A local energy with a node for a particle on the 4-sphere

(a) A particle on the unit 4-sphere has H = −∇² + V with V = −4 cos²θ + 2 cos⁴θ (ħ²/2m = 1), where θ is the angle from a pole. E₀ < E₁ < … are its levels among functions of θ alone. Bound the excited level E₁.
(b) As in (a), with V = −4 cos²θ + 10 cos⁴θ.
(c) As in (a), with V = −4 cos²θ + 16 cos⁴θ.

Bounds are rounded outwards (lower ones down, upper ones up). Gaps and percentages come from the rounded numbers as printed.

(a) Here ∇²ψ = ψ″ + 3ψ′ cot θ, with weight sin³θ. With c = cos θ ∈ [−1, 1], V = 2c⁴ − 4c².

Let ξ = P exp(−∫W dθ) have one node in 0 < θ < π. States that vanish at ξ's node form a subspace of codimension one, on which Barta's argument works on each side, so E₁ ≥ inf U with U = Hξ/ξ = V + div W − W² + (2WP′ − ∇²P)/P and div W = W′ + 3W cot θ. W is chosen to cancel the pole, and primes mean d/dθ.

Take P = c and W = 0. Then
  2WP′ − ∇²P = 4c
  V + div W − W² = 2c⁴ − 4c²
  U = 2c⁴ − 4c² + 4
  U − 2 = 2c⁴ − 4c² + 2 = 2(1 − c²)² ≥ 0
so E₁ ≥ 2.

Take P = c and W = (c/3) sin θ. Then
  2WP′ − ∇²P = 2c³/3 + 10c/3 = (2c²/3 + 10/3)c
  V + div W − W² = 19c⁴/9 − 22c²/9 − 1/3
  U = 19c⁴/9 − 16c²/9 + 3
  U − 21/8 = 19c⁴/9 − 16c²/9 + 3/8 = (19/9)(c² − 8/19)² + 1/1368 ≥ 0
so E₁ ≥ 21/8 = 2.625.

Upper bound. The eigenvalues of H on any two-dimensional subspace, its Ritz values, lie above E₀ and E₁ in turn. Take φ = 1 and the orthogonal χ = c. Matrix elements are taken as (g, Hh) = ∫(g′h′ + Vgh). Averaging over the normalized measure, ⟨cⁿ⁺²⟩/⟨cⁿ⟩ = (n + 1)/(n + 5) and odd moments vanish, so ⟨c²⟩ = 1/5, ⟨c⁴⟩ = 3/35 and ⟨c⁶⟩ = 1/21. Then
  (φ, Hφ) = ⟨2c⁴ − 4c²⟩ = 6/35 − 4/5 = −22/35
  (φ, Hχ) = ⟨2c⁵ − 4c³⟩ = 0
  (χ, Hχ) = ⟨2c⁶ − 4c⁴ − c² + 1⟩ = 2/21 − 12/35 − 1/5 + 1 = 58/105
  ‖χ‖² = ⟨c²⟩ = 1/5
The Ritz values solve (E + 22/35)(E − 58/21) = 0, so E₀ ≤ −22/35 < −0.628 and E₁ ≤ 58/21 < 2.762.

So 2.625 ≤ E₁ ≤ 2.762, a gap of 4.0% of the spacing E₁ − E₀ (3.41). Numerically (uncertified) E₁ ≈ 2.7432. On the same scale the lower bounds 2.000 and 2.625 miss it by 22% and 3.5%, and the upper by 0.55%.

(b) With c = cos θ ∈ [−1, 1], V = 10c⁴ − 4c².

Take P = c and W = 0. Then
  2WP′ − ∇²P = 4c
  V + div W − W² = 10c⁴ − 4c²
  U = 10c⁴ − 4c² + 4
  U − 18/5 = 10c⁴ − 4c² + 2/5 = 10(c² − 1/5)² ≥ 0
so E₁ ≥ 18/5 = 3.6.

Take P = c and W = −(c/2) sin θ. Then
  2WP′ − ∇²P = 5c − c³ = (5 − c²)c
  V + div W − W² = 41c⁴/4 − 27c²/4 + 1/2
  U = 41c⁴/4 − 31c²/4 + 11/2
  U − 4 = 41c⁴/4 − 31c²/4 + 3/2 = (41/4)(c² − 31/82)² + 23/656 ≥ 0
so E₁ ≥ 4.

Upper bound. Take φ = 1 and the orthogonal χ = c. Averaging over the normalized measure, ⟨cⁿ⁺²⟩/⟨cⁿ⟩ = (n + 1)/(n + 5) and odd moments vanish, so ⟨c²⟩ = 1/5, ⟨c⁴⟩ = 3/35 and ⟨c⁶⟩ = 1/21. Then
  (φ, Hφ) = ⟨10c⁴ − 4c²⟩ = 6/7 − 4/5 = 2/35
  (φ, Hχ) = ⟨10c⁵ − 4c³⟩ = 0
  (χ, Hχ) = ⟨10c⁶ − 4c⁴ − c² + 1⟩ = 10/21 − 12/35 − 1/5 + 1 = 14/15
  ‖χ‖² = ⟨c²⟩ = 1/5
The Ritz values solve (E − 2/35)(E − 14/3) = 0, so E₀ ≤ 2/35 < 0.06 and E₁ ≤ 14/3 < 4.67.

So 4.00 ≤ E₁ ≤ 4.67, a gap of 15% of the spacing E₁ − E₀ (4.55). Numerically (uncertified) E₁ ≈ 4.567. On the same scale the lower bounds 3.60 and 4.00 miss it by 21% and 12%, and the upper by 2.3%.

(c) With c = cos θ ∈ [−1, 1], V = 16c⁴ − 4c².

Take P = c and W = 0. Then
  2WP′ − ∇²P = 4c
  V + div W − W² = 16c⁴ − 4c²
  U = 16c⁴ − 4c² + 4
  U − 15/4 = 16c⁴ − 4c² + 1/4 = 16(c² − 1/8)² ≥ 0
so E₁ ≥ 15/4 = 3.75.

Take P = c and W = −c sin θ. Then
  2WP′ − ∇²P = 6c − 2c³ = (6 − 2c²)c
  V + div W − W² = 17c⁴ − 10c² + 1
  U = 17c⁴ − 12c² + 7
  U − 39/8 = 17c⁴ − 12c² + 17/8 = 17(c² − 6/17)² + 1/136 ≥ 0
so E₁ ≥ 39/8 > 4.87.

Upper bound. Take φ = 1 and the orthogonal χ = c. Averaging over the normalized measure, ⟨cⁿ⁺²⟩/⟨cⁿ⟩ = (n + 1)/(n + 5) and odd moments vanish, so ⟨c²⟩ = 1/5, ⟨c⁴⟩ = 3/35 and ⟨c⁶⟩ = 1/21. Then
  (φ, Hφ) = ⟨16c⁴ − 4c²⟩ = 48/35 − 4/5 = 4/7
  (φ, Hχ) = ⟨16c⁵ − 4c³⟩ = 0
  (χ, Hχ) = ⟨16c⁶ − 4c⁴ − c² + 1⟩ = 16/21 − 12/35 − 1/5 + 1 = 128/105
  ‖χ‖² = ⟨c²⟩ = 1/5
The Ritz values solve (E − 4/7)(E − 128/21) = 0, so E₀ ≤ 4/7 < 0.58 and E₁ ≤ 128/21 < 6.10.

So 4.87 ≤ E₁ ≤ 6.10, a gap of 23% of the spacing E₁ − E₀ (5.30). Numerically (uncertified) E₁ ≈ 5.708. On the same scale the lower bounds 3.75 and 4.87 miss it by 37% and 16%, and the upper by 7.4%.